Is there a gap in a chain that penalizes one entangled pair state?

Each site of an infinite chain has the states |0⟩, |1⟩, |2⟩, and H = Σhᵢ, where hᵢ acts on 2 consecutive sites as P₁ + P₂, with orthogonal projectors on
P₁: |02⟩ + 2|11⟩ + |20⟩
P₂: the span of |10⟩, |22⟩
Bound Δ, the infimum of the positive spectrum over all finite defects and domain walls between zero-energy states.

Lower bounds on the levels εₘ are rounded down.

The moves conserve the count N(1) + 2N(2). Up to period 3, the repeating patterns on which no term acts are 0 and 12.

On 3 sites, h₁+h₂ splits the strings on which it acts into connected classes:
002 011 020 110 200: [[1,2,1,0,0], [2,4,2,0,0], [1,2,2,2,1], [0,0,2,10,2], [0,0,1,2,1]]/6, eigenvalues 0 (×2), 1/6, 1, 11/6
010 (and 5 more with this spectrum): 1
021 102 111 120 201: [[1,0,2,0,1], [0,7,2,1,0], [2,2,8,2,2], [0,1,2,1,0], [1,0,2,0,1]]/6, characteristic polynomial x²(x − 1)(18x² − 36x + 7), eigenvalues 0 (×2), (6 − √22)/6, 1, (6 + √22)/6
022 112 202 211 220: [[7,2,1,0,0], [2,4,2,0,0], [1,2,2,2,1], [0,0,2,4,2], [0,0,1,2,7]]/6, eigenvalues 0, 1/2, 2/3, 4/3, 3/2
222: 2

Lower bounds. Let εₘ be the least nonzero level of m consecutive terms with open ends. Terms more than 1 apart commute, so their products are ≥ 0, and ‖h‖ ≤ 1. Squaring the block and adding its translates, as Knabe did, then gives Δ ≥ (mεₘ − 1)/(m − 1), which no length below makes positive. A semidefinite program also looks for a γ for which H² − γH splits into positive m-term pieces and positive distant products, so Δ ≥ γ.
m | largest matrix | εₘ ≥ | in the class of | unknowns in the program | γ | seconds
2 | 5 | 1/6 | 002 | 3 | fails (≈ −0.59) | 0.02
3 | 15 | 0.0379 | 0022 | 29 | fails (≈ −0.14) | 0.06
4 | 29 | 0.0350 | 00222 | 245 | fails (≈ −0.010) | 0.2
5 | 87 | 0.0295 | 000022 | – | not run | 0.1
6 | 181 | 0.0231 | 0000022 | – | not run | 0.3

Upper bounds. H maps a finite defect in such patterns only to other shapes and positions of it, and any positive level among these is at least Δ (z is the Bloch phase per step, tried at ±1). A search of dozens of defects for low levels gave these examples:
- …000 1 000… cannot move. On it H = 1.
- …000 2 000… and …000 11 000… form a closed class, which travels in steps of 1. On it 6H = [[2+z+z⁻¹,2+2z⁻¹], [2+2z,10]]. Its rank is 1 at z = −1, with null vector (1, 0), but 2 at z = 1. So a band rises continuously from zero, as about 0.10 times the squared change in wave number.

Hence Δ = 0, and no block of any length could give a positive bound.